The quadrupole polarizability of a harmonic well with a Lorentzian bump, in three dimensions

One particle moves in the 3D continuum with H = −½∇² + V and V = r²/2 + 5/(r² + 1). The positive function ψ = (1 + r²) exp(−r²/2) solves Hψ = Eψ with E = 7/2, and so is the ground state. For W = r² P₂(cos θ), bound α = 2⟨Wψ|(H − E)⁻¹|Wψ⟩/⟨ψ|ψ⟩ from both sides, using only averages in ψ. Bounds are rounded outwards. Widths are taken from the printed bounds; other table entries, intermediate steps and diagnostics use unrounded values.

As an exception, percentages come from the printed numbers.

The density ψ² has ⟨r²⟩ = 177/62, ⟨r⁴⟩ = 1425/124 and ⟨r⁶⟩ = 14595/248. With u = rψ′/ψ, ⟨u²r²⟩ = 7035/248, ⟨u²r⁴⟩ = 97335/496 and ⟨u²r⁶⟩ = 1528065/992, and by parts ⟨2urᵏ⟩ = −(k + 3)⟨rᵏ⟩. The angular factor Y = P₂(cos θ) has mean square 1/5, and −r²∇²Y = 6Y.

For a trial response Fψ, the energy above E is ½⟨|∇F|²⟩, so Hylleraas's principle reads α ≥ ⟨4FW − |∇F|²⟩. With F = f(r)Y this is (1/5)⟨4fr² − f′² − 6f²/r²⟩. The best multiple of r² gives Kirkwood's α ≥ (1/5)×(1425/62)²/(885/31) = 27075/7316 ≈ 3.700. Adding r⁴ gives the matrix [885/31, 9975/62; 9975/62, 160545/124] and source v = (1425/62, 14595/124), so f = 13205r²/13518 − 206r⁴/6759 and α ≥ (1/5)×18.8644 ≈ 3.7728.

From above, take any flow J that carries the induced charge, −∇·(ψ²J) = 2ψ²W. Then ⟨4FW − |∇F|²⟩ = ⟨|J|² − |J − ∇F|²⟩, so α ≤ ⟨|J|²⟩ (Thomson's principle), with no need for a gap. For J = aY r̂ + br∇Y, any a(r) fixes 6b = 2r³ + ra′ + (2 + 2u)a, and α ≤ (1/5)⟨a² + 6b²⟩. A purely angular flow gives α ≤ (2/15)⟨r⁶⟩ = 973/124 ≈ 7.847. For a = cr, the bound is (1/30)[14595/62 − 2×(2850/31)c + Bc²], with B = 4×(7035/248) − 15×(177/62) = 2190/31. At c = 95/73 it is α ≤ 34929/9052 ≈ 3.859. Two terms have B = [2190/31, 11865/31; 11865/31, 83370/31] and the source 4v, so a = 13637r/8847 − 392r³/8847 and α ≤ 1396301/365676 ≈ 3.8185.

With n terms on each side (powers 2, 4, 6, 8, … in f, and one lower in a):
n | ms | α ≥ | α ≤ | width/α
1 | 2 | 3.70 | 3.86 | 4.2%
2 | 5 | 3.772 | 3.819 | 1.2%
3 | 12 | 3.789 | 3.807 | 0.47%
4 | 19 | 3.7941 | 3.8014 | 0.19%
6 | 54 | 3.7965 | 3.7983 | 0.047%
8 | 100 | 3.79696 | 3.79750 | 0.014%
12 | 260 | 3.797093 | 3.797165 | 0.0019%

Before rounding, the width is exactly ⟨|J − ∇F|²⟩. The flow accounts for 39% of it at n = 1 and 47% at n = 2. Kirkwood's value, 27075/7316, is 2.5% too low. Read backwards with the last row, Unsöld's α ≤ 2⟨W²⟩/Δ limits the gap Δ from E to this channel's spectrum to at most 1.211.